The octupole polarizability of a well with a hard wall, in three dimensions

One particle moves in the 3D continuum with H = −½∇² + V and V = −3/(1 − r²) for r < 1, with a hard wall at r = 1. The positive function ψ = 1 − r² solves Hψ = Eψ with E = 0, and so is the ground state. For W = r³ P₃(cos θ), bound α = 2⟨Wψ|(H − E)⁻¹|Wψ⟩/⟨ψ|ψ⟩ from both sides, using only averages in ψ. Bounds are rounded outwards. Widths are taken from the printed bounds; other table entries, intermediate steps and diagnostics use unrounded values.

As an exception, percentages come from the printed numbers.

The density ψ² has ⟨r⁴⟩ = 5/33, ⟨r⁶⟩ = 35/429 and ⟨r⁸⟩ = 7/143. With u = rψ′/ψ, ⟨u²r⁴⟩ = 105/22, ⟨u²r⁶⟩ = 105/26 and ⟨u²r⁸⟩ = 7/2, and by parts ⟨2urᵏ⟩ = −(k + 3)⟨rᵏ⟩. The angular factor Y = P₃(cos θ) has mean square 1/7, and −r²∇²Y = 12Y.

For a trial response Fψ, the energy above E is ½⟨|∇F|²⟩, so Hylleraas's principle reads α ≥ ⟨4FW − |∇F|²⟩. With F = f(r)Y this is (1/7)⟨4fr³ − f′² − 12f²/r²⟩. The best multiple of r³ gives Kirkwood's α ≥ (1/7)×(70/429)²/(35/11) = 20/16731 ≈ 0.001195. Adding r⁵ gives the matrix [35/11, 315/143; 315/143, 259/143] and source v = (70/429, 14/143), so f = 5r³/57 − r⁵/19 and α ≥ (1/7)×(224/24453) = 32/24453 ≈ 0.0013086.

From above, take any flow J that carries the induced charge, −∇·(ψ²J) = 2ψ²W. Then ⟨4FW − |∇F|²⟩ = ⟨|J|² − |J − ∇F|²⟩, so α ≤ ⟨|J|²⟩ (Thomson's principle), with no need for a gap. For J = aY r̂ + br∇Y, any a(r) fixes 12b = 2r⁴ + ra′ + (2 + 2u)a, and α ≤ (1/7)⟨a² + 12b²⟩. A purely angular flow gives α ≤ (1/21)⟨r⁸⟩ = 1/429 ≈ 0.002332. For a = cr², the bound is (1/84)[28/143 − 2×(350/429)c + Bc²], with B = 4×(105/22) − 28×(5/33) = 490/33. At c = 5/91 it is α ≤ 421/234234 ≈ 0.001798. Two terms have B = [490/33, 1680/143; 1680/143, 1414/143] and the source 5v, so a = 5r²/19 − 5r⁴/19 and α ≤ 32/24453 ≈ 0.0013087.

With n terms on each side (powers 3, 5, 7, 9, … in f, and one lower in a):
n | ms | α ≥ | α ≤ | width/α
1 | 0.7 | 0.00119 | 0.00180 | 47%
2 | 1 | 32/24453 | 32/24453 | 0

The bounds meet, so J = ∇F and α is exact. Kirkwood's value, 20/16731, is 8.7% too low. Read backwards with the last row, Unsöld's α ≤ 2⟨W²⟩/Δ limits the gap Δ from E to this channel's spectrum to at most 17.82.